Solvable potentials from below for a quartic potential on the line

A particle on the line has H = −d²/dx² + V with V = 4x⁴ − x²/4 − |x|/2 (ħ²/2m = 1). E₀ < E₁ < … are its levels among odd states. Bound the first levels from below, each by its own solvable potential, and enclose the spacing E₁ − E₀.

Bounds are rounded outwards (lower ones down, upper ones up). Percentages and bounds on E₁ − E₀ come from the rounded numbers as printed.

Writing ψ = xf(|x|) makes f a radial function in 3 dimensions, with ∇²f = f″ + 2f′/x and weight x². Below, x stands for |x|.

By the min–max principle, V ≥ V₀ + C everywhere puts each level at least C above the matching level of V₀. The best V₀ can differ for each n.

Level n = 0. The harmonic potential V₀ = 4x² has levels eₙ = 2(4n + 3). Since
  V − V₀ + 61/40 = 4x⁴ − 17x²/4 − x/2 + 61/40 = 4(x² − 7/12)² + (5/12)(x − 3/5)² + 1/72 ≥ 0
min–max gives E₀ ≥ 6 − 61/40 = 179/40.

Level n = 1. The harmonic potential V₀ = 9x² has levels eₙ = 3(4n + 3). Since
  V − V₀ + 6 = 4x⁴ − 37x²/4 − x/2 + 6 = (x − 9/8)²(4x² + 9x + 97/48) + (47/12)(x − 15/16)² ≥ 0
min–max gives E₁ ≥ 21 − 6 = 15.

Level n = 2. The harmonic potential V₀ = 49x²/4 has levels eₙ = (7/2)(4n + 3). Since
  V − V₀ + 21/2 = 4x⁴ − 25x²/2 − x/2 + 21/2 = 4(x² − 8/5)² + (3/10)(x − 5/6)² + 31/600 ≥ 0
min–max gives E₂ ≥ 77/2 − 21/2 = 28.

Upper bounds. The eigenvalues of H on any two-dimensional subspace, its Ritz values, lie above E₀ and E₁ in turn. Take φ = x² e^(−5x) and the orthogonal χ = (x − 7/10)φ. Matrix elements are taken as (g, Hh) = ∫(g′h′ + Vgh). Averaging over the normalized φ², ⟨xⁿ⁺¹⟩/⟨xⁿ⟩ = (n + 7)/10, so ⟨1/x²⟩ = 10/3, ⟨1/x⟩ = 5/3, ⟨x⟩ = 7/10, ⟨x²⟩ = 14/25, ⟨x³⟩ = 63/125, ⟨x⁴⟩ = 63/125, ⟨x⁵⟩ = 693/1250 and ⟨x⁶⟩ = 2079/3125. Then
  (φ, Hφ) = ⟨4x⁴ − x²/4 − x/2 + 25 − 20/x + 4/x²⟩ = 252/125 − 7/50 − 7/20 + 25 − 100/3 + 40/3 = 3263/500
  (φ, Hχ) = ⟨4x⁵ − 14x⁴/5 − x³/4 − 13x²/40 + 507x/20 − 85/2 + 20/x − 14/(5x²)⟩ = 1386/625 − 882/625 − 63/500 − 91/500 + 3549/200 − 85/2 + 100/3 − 28/3 = −1283/5000
  (χ, Hχ) = ⟨4x⁶ − 28x⁵/5 + 171x⁴/100 − 3x³/20 + 10231x²/400 − 13049x/200 + 225/4 − 91/(5x) + 49/(25x²)⟩ = 8316/3125 − 9702/3125 + 10773/12500 − 189/2500 + 71617/5000 − 91343/2000 + 225/4 − 91/3 + 98/15 = 72231/50000
  ‖χ‖² = ⟨x² − 7x/5 + 49/100⟩ = 14/25 − 49/50 + 49/100 = 7/100
The Ritz values solve (E − 3263/500)(E − 72231/3500) = 1646089/1750000, so E₀ ≤ 11884/875 − √((4939/700)² + 1646089/1750000) < 6.5 and E₁ ≤ 11884/875 + √((4939/700)² + 1646089/1750000) < 20.8.

So 4.4 ≤ E₀ ≤ 6.5 and 15.0 ≤ E₁ ≤ 20.8, which gives 8.5 ≤ E₁ − E₀ ≤ 16.4. Numerically (not certified) the levels are 5.53, 17.79 and 32.87, so the lower bounds 4.4, 15.0 and 28.0 miss by 9.2%, 23% and 40% of the first spacing.